The hyperfine ground state of a colour centre with 12 nuclei

A spin 3/2, S₁, has H = Σ A S₁·I (model values, MHz) with 1 × ¹⁵N (I = 1/2, A = 50), 2 × ¹³C (I = 1/2, A = 24), 1 × ¹³C (I = 1/2, A = 15), 1 × ¹³C (I = 1/2, A = 12), 3 × ¹³C (I = 1/2, A = 6), 1 × ¹³C (I = 1/2, A = 5) and 3 × ¹³C (I = 1/2, A = −20). Bound the lowest energy E₀.

Bounds are rounded outwards (lower ones down, upper ones up), term by term in the sums for δ. Errors come from the printed bounds.

E₀ is at least the sum of the minima of H's parts, and for spins a ≤ b a dot product lies between −a(b+1) and ab. Nucleus by nucleus, E₀ ≥ −50×(1/2)×(3/2 + 1) − 2×24×(1/2)×(3/2 + 1) − 15×(1/2)×(3/2 + 1) − 12×(1/2)×(3/2 + 1) − 3×6×(1/2)×(3/2 + 1) − 5×(1/2)×(3/2 + 1) − 3×20×(3/2)×(1/2) = −230.

Call the groups' total spins S₂ to S₈. A star of bonds has no sign problem, so by Perron–Frobenius the ground state has each at its largest size, K = 1/2 for S₂, 2×1/2 = 1 for S₃, 1/2 for S₄, 1/2 for S₅, 3×1/2 = 3/2 for S₆, 1/2 for S₇ and 3×1/2 = 3/2 for S₈. Lieb–Mattis gives its total spin, S = |1/2 + 1 + 1/2 + 1/2 + 3/2 + 1/2 − 3/2 − 3/2| = 3/2. The collinear state gives E₀ ≤ −(3/2)×(50×1/2 + 24×1 + 15×1/2 + 12×1/2 + 6×3/2 + 5×1/2 + 20×3/2) = −156, and group by group E₀ ≥ −50×(1/2)×(3/2 + 1) − 24×1×(3/2 + 1) − 15×(1/2)×(3/2 + 1) − 12×(1/2)×(3/2 + 1) − 6×(3/2)×(3/2 + 1) − 5×(1/2)×(3/2 + 1) − 20×(3/2)×(3/2) = −230.

Slice the couplings into nested layers, each with one coupling to a sum of spins S(…):
  26 S₁·S₂ ≥ −26×(1/2)×(3/2 + 1) = −32.5
  9 S₁·S(2,3) ≥ −9×(3/2)×(3/2 + 1) = −33.75
  3 S₁·S(2,3,4) ≥ −3×(3/2)×(2 + 1) = −13.5
  6 S₁·S(2,3,4,5) ≥ −6×(3/2)×(5/2 + 1) = −31.5
  S₁·S(2…6) ≥ −1×(3/2)×(4 + 1) = −7.5
  5 S₁·S(2…7) ≥ −5×(3/2)×(9/2 + 1) = −41.25
  −20 S₁·S₈ ≥ −20×(3/2)×(3/2) = −45
So E₀ ≥ −205.

The negative couplings give at least −45, and the positive ones can be treated better. Split S₁ into 3 spins 1/2, and minimize each alone. For spin 1/2 and A > 0 the ground state has every group up and the central spin down, mixed with single flip-flops. Its energy is −ΣAK/2 − δ, where the secular equation reads δ = Σ A²K/(2ΣAK + 2δ − A). Here 2ΣAK = 148 and A²K = 50²×1/2 = 1250, 24²×1 = 576, 15²×1/2 = 112.5, 12²×1/2 = 72, 6²×3/2 = 54, 5²×1/2 = 12.5. The right side falls with δ, so upper and lower bounds alternate, starting from half the largest A:
  δ ≤ 25 gives δ ≥ 1250/148 + 576/174 + 112.5/183 + 72/186 + 54/192 + 12.5/193 ≥ 8.44 + 3.31 + 0.61 + 0.38 + 0.28 + 0.06 = 13.08
  δ ≥ 13.08 gives δ ≤ 1250/124.16 + 576/150.16 + 112.5/159.16 + 72/162.16 + 54/168.16 + 12.5/169.16 ≤ 10.07 + 3.84 + 0.71 + 0.45 + 0.33 + 0.08 = 15.48
  δ ≤ 15.48 gives δ ≥ 1250/128.96 + 576/154.96 + 112.5/163.96 + 72/166.96 + 54/172.96 + 12.5/173.96 ≥ 9.692 + 3.717 + 0.686 + 0.431 + 0.312 + 0.071 = 14.909
  δ ≥ 14.909 gives δ ≤ 1250/127.818 + 576/153.818 + 112.5/162.818 + 72/165.818 + 54/171.818 + 12.5/172.818 ≤ 9.78 + 3.745 + 0.691 + 0.435 + 0.315 + 0.073 = 15.039
So E₀ ≥ −45 − 3×(148/4 + 15.039) = −201.117.

From above, couple spins of sizes a and b to c (a ⊗ b → c), step by step. In a coupled state Sᵢ acts as gᵢS(X) (projection theorem), with g = 1 at first. Joining X to Y adds the energy G times the product S(X)·S(Y), where G = Σ A gᵢgⱼ over the bonds between them:
  Align S(1,8) to 3: g = 1/2, inner bonds −20×2.25 = −45.
  Align S(2,3) to 3/2: g = 1/3 for spin 1/2 and 2/3 for spin 1.
  Align S(4,5,6,7) to 3: g = 1/6 for spin 1/2 and 1/2 for spin 3/2.
  S(1,8) with S(2,3), 3 ⊗ 3/2 → 3/2: product (3.75 − 12 − 3.75)/2 = −6, G = 50×(1/3)×(1/2) + 24×(1/2)×(2/3) = 49/3, energy −98; g scales by (12 − 6)/3.75 = 8/5 and −3/5.
  S(1,2,3,8) with S(4,5,6,7), 3/2 ⊗ 3 → 3/2: product (3.75 − 3.75 − 12)/2 = −6, G = 15×(1/6)×(4/5) + 12×(1/6)×(4/5) + 6×(1/2)×(4/5) + 5×(1/6)×(4/5) = 20/3, energy −40.
So E₀ ≤ −45 − 98 − 40 = −183, with S = 3/2.

Diagonalizing 424 states certifies −189.47 ≤ E₀ ≤ −189.46 MHz. Measured from the upper end, and relative to the 33.46 that it gains below the collinear state, the errors are 121% for nuclei, 121% for groups, 46% for layers, 35% for δ and 19% for the coupled state. At total Sᶻ = 3/2, ⟨Sᶻ⟩ ≈ −0.771 for S₁, 0.239 for S₂, 0.570 for S₃, 0.320 for S₄, 0.340 for S₅, 1.232 for S₆, 0.428 for S₇ and −0.858 for S₈.